A two-dimensional donor with Rashba coupling, in a Zeeman field

In effective atomic units, H = ½p² + 0.25(σ_xp_y − σ_yp_x) − 0.1σ_z − 1/r, with Pauli matrices σ. Enclose E, the second level with J_z = L_z + σ_z/2 = 1/2, in the 2D continuum.

Bounds, including intermediate ones, are rounded outwards (lower ones down, upper ones up), and each ε up to which W ≥ 0 is proved is rounded down. Gaps and percentages come from the printed numbers.

Without the attraction, H₀ has the lowest band ½p² − √((0.25p_y)² + (0.25p_x)² + 0.1²). At its minimum the spin lies along the field, and the energy is E₀ = −0.1.

Giving 0.37p² to the attraction puts its second level in this sector, n = 3/2, at −(2/9)/0.74. Then the band of H₀ − 0.37p² starts at −0.25²/0.52 − 0.26·0.1²/0.125 ≥ −0.1410. Together, E ≥ −0.4414.

To prove E ≥ ε, show that H − ε has at most one negative eigenvalue. For a share t of the kinetic energy, write H − ε = [t(p² + λ²)/2 − 1/r] + W. The bracket is diagonal in the Sturmians, which are Coulomb functions with the common exponent λ and ⟨1/r⟩ = 1. Its entries are tλn − 1, with n = radial nodes + |m| + ½, so only the first few are negative. If W ≥ 0, then W ≥ WP(PWP)⁻¹PW for any projector P (Aronszajn), and with P on a few Sturmians that leaves a finite matrix.

Now P takes all Sturmians with n ≤ N. The upper bound is Rayleigh–Ritz's in the same shells, with its own λ, and both are checked in interval arithmetic.
N | functions | λ | t | lower | upper | gap/binding | seconds, given λ
3/2 | 3 | 0.95 | 0.568 | −0.3633 | −0.322 | 0.16 | 0.01
5/2 | 5 | 0.8 | 0.707 | −0.35695 | −0.35591 | 0.0041 | 0.01
9/2 | 9 | 0.8 | 0.707 | −0.35669872 | −0.3566967 | 7.9e-6 | 0.01
13/2 | 13 | 0.8 | 0.7 | −0.3566984845 | −0.3566984823 | 8.6e-9 | 0.009
The binding energy obeys 0.2566984823 ≤ E₀ − E ≤ 0.2566984845, and relative gaps use its lower end. The earlier lower bound falls short of the best upper one by 33% (shared kinetic energy).

At N = 5/2 and λ = 0.8, a small t leaves more Sturmians with tλn < 1, and a large t makes W ≥ 0 fail sooner:
t | 1/(tλ) | W ≥ 0 is proved up to ε = | lower
0.07 | 17.9 | −0.1224 | none found
0.2 | 6.25 | −0.1640 | none found
0.4 | 3.13 | −0.2281 | −0.374
0.707 | 1.77 | −0.3564 | −0.35695
0.85 | 1.47 | −0.4924 | −0.493

The best Ritz function's moments (uncertified) are ⟨1/r⟩ ≈ 0.469, ⟨r⟩ ≈ 3.17, ⟨σ_xp_y − σ_yp_x⟩ ≈ −0.273 and ⟨σ_z⟩ ≈ 0.879. The weights of abs(m) = 0 and 1 are 0.9395 and 0.0605.

Other levels, bounded the same way:
sector | level | lower | upper | level − E ≥ | ≤
J_z = −1/2 | 1 | −1.96661 | −1.96660 | −1.60992 | −1.60990
J_z = 3/2 | 1 | −0.38197 | −0.38196 | −0.02528 | −0.02526
J_z = −3/2 | 1 | −0.29214 | −0.29213 | 0.06455 | 0.06457
J_z = 1/2 | 1 | −2.15772 | −2.15771 | −1.80103 | −1.80101

Varying the Zeeman field:
Zeeman field | E₀ | binding at least | at most
0 | −0.03125 | 0.24621 | 0.24622
0.05 | −0.05125 | 0.26298 | 0.26299
0.1 | −0.1 | 0.25669 | 0.25670
0.2 | −0.2 | 0.24793 | 0.24794
0.4 | −0.4 | 0.23959 | 0.23960
So the binding energy isn't monotonic in it.